Casimir inequalities for the spin-½ Heisenberg chain with bond pattern J, J, J′, J′

Each cell n ∈ ℤ has spins aₙ, bₙ, cₙ and dₙ of length ½ (ħ = 1), and

H = Σₙ [−2 (aₙ·bₙ + bₙ·cₙ) + 3 (cₙ·dₙ + dₙ·aₙ₊₁)].

Bound the ground-state energy per cell, e, in exact rationals by adding angular momenta.

Bounds and percentage ranges are rounded outwards (lower ends down, upper ends up), but a fraction's decimal after ≈ is rounded to the nearest. The gap and percentages come from the printed bounds.

Averaged over n, let x = ⟨aₙ·bₙ + bₙ·cₙ⟩/2 and y = ⟨cₙ·dₙ + dₙ·aₙ₊₁⟩/2, so that e = −4x + 6y. A block here is two groups of spins, with one coupling inside each and one between them. The pairs in a group of total length A add up to [A(A + 1) − Σs(s + 1)]/2, and groups of lengths A ≥ B have a scalar product in [−B(A + 1), AB]. A block's lowest level, averaged over its images under the lattice's symmetries, is a linear inequality on the means, and a linear program combines these.

Single bonds give x ≤ 1/4 and y ≥ −3/4, so e ≥ −1 − 9/2 = −11/2 = −5.5.

Blocks of three spins:
- d₁·(c₁ + a₂) ≥ −½×(1 + 1), so y ≥ −1/2 (the last optimum had −3/4).
Then e = −4x + 6y ≥ −1 − 3 = −4. An optimal point is x = 1/4, y = −1/2. Such blocks of four, five or six gain nothing in x and y alone.

All two-group blocks of up to six among seven consecutive spins (ordered a₁, b₁, c₁, d₁, a₂, …), with 15 unknowns, stay at −4.

From above, take products of blocks in which two groups at full length are coupled to their least total spin. The projection theorem gives the moments, and a bond between blocks has their product. Periods of 1 and 2 cells were searched.
- Single spins, repeated every cell: point a₁, b₁, c₁ up and d₁ down. Then x = 1/4 and y = −1/4, so e ≤ −5/2 = −2.5.
- Pairs, repeated every cell: couple d₁ with a₂ to a singlet, so that ⟨d₁·a₂⟩ = −3/4; point b₁, c₁ up. Then x = (0 + 1/4)/2 = 1/8 and y = (0 − 3/4)/2 = −3/8, so e ≤ −11/4 = −2.75.
- Up to five spins, repeated every cell: couple c₁ + a₂ (spin 1) with d₁ to total spin ½, pointing up, so that, for example, ⟨c₁·d₁⟩ = −1/2, ⟨cᶻ₁⟩ = 1/3 and ⟨dᶻ₁⟩ = −1/6; point b₁ up. Then x = 1/6 and y = −1/2, so e ≤ −11/3 ≈ −3.6667.

Numerically, locally translation-invariant density matrices on 11 spins certify e ≥ −3.75544 (1 s for the best cluster tried), and a matrix-product state of bond dimension 16 certifies e ≤ −3.75542 (0.6 s). The gap between the rational bounds −4 and −11/3 is 0.333, about 8.9% of |e| ≈ 3.75542. By the numerical bounds, the rational lower bound's own error is 73 to 74% of that gap.

The matrix-product state has x = 0.2048 and y = −0.4894 (uncertified). Its excess over −4 is the sum of each inequality's slack times its multiplier:

inequality | slack | multiplier | product
x ≤ 1/4 | 0.0452 | 4 | 0.1808
y ≥ −1/2 | 0.0106 | 6 | 0.0636

These products, from the rounded means, add up to 0.2444.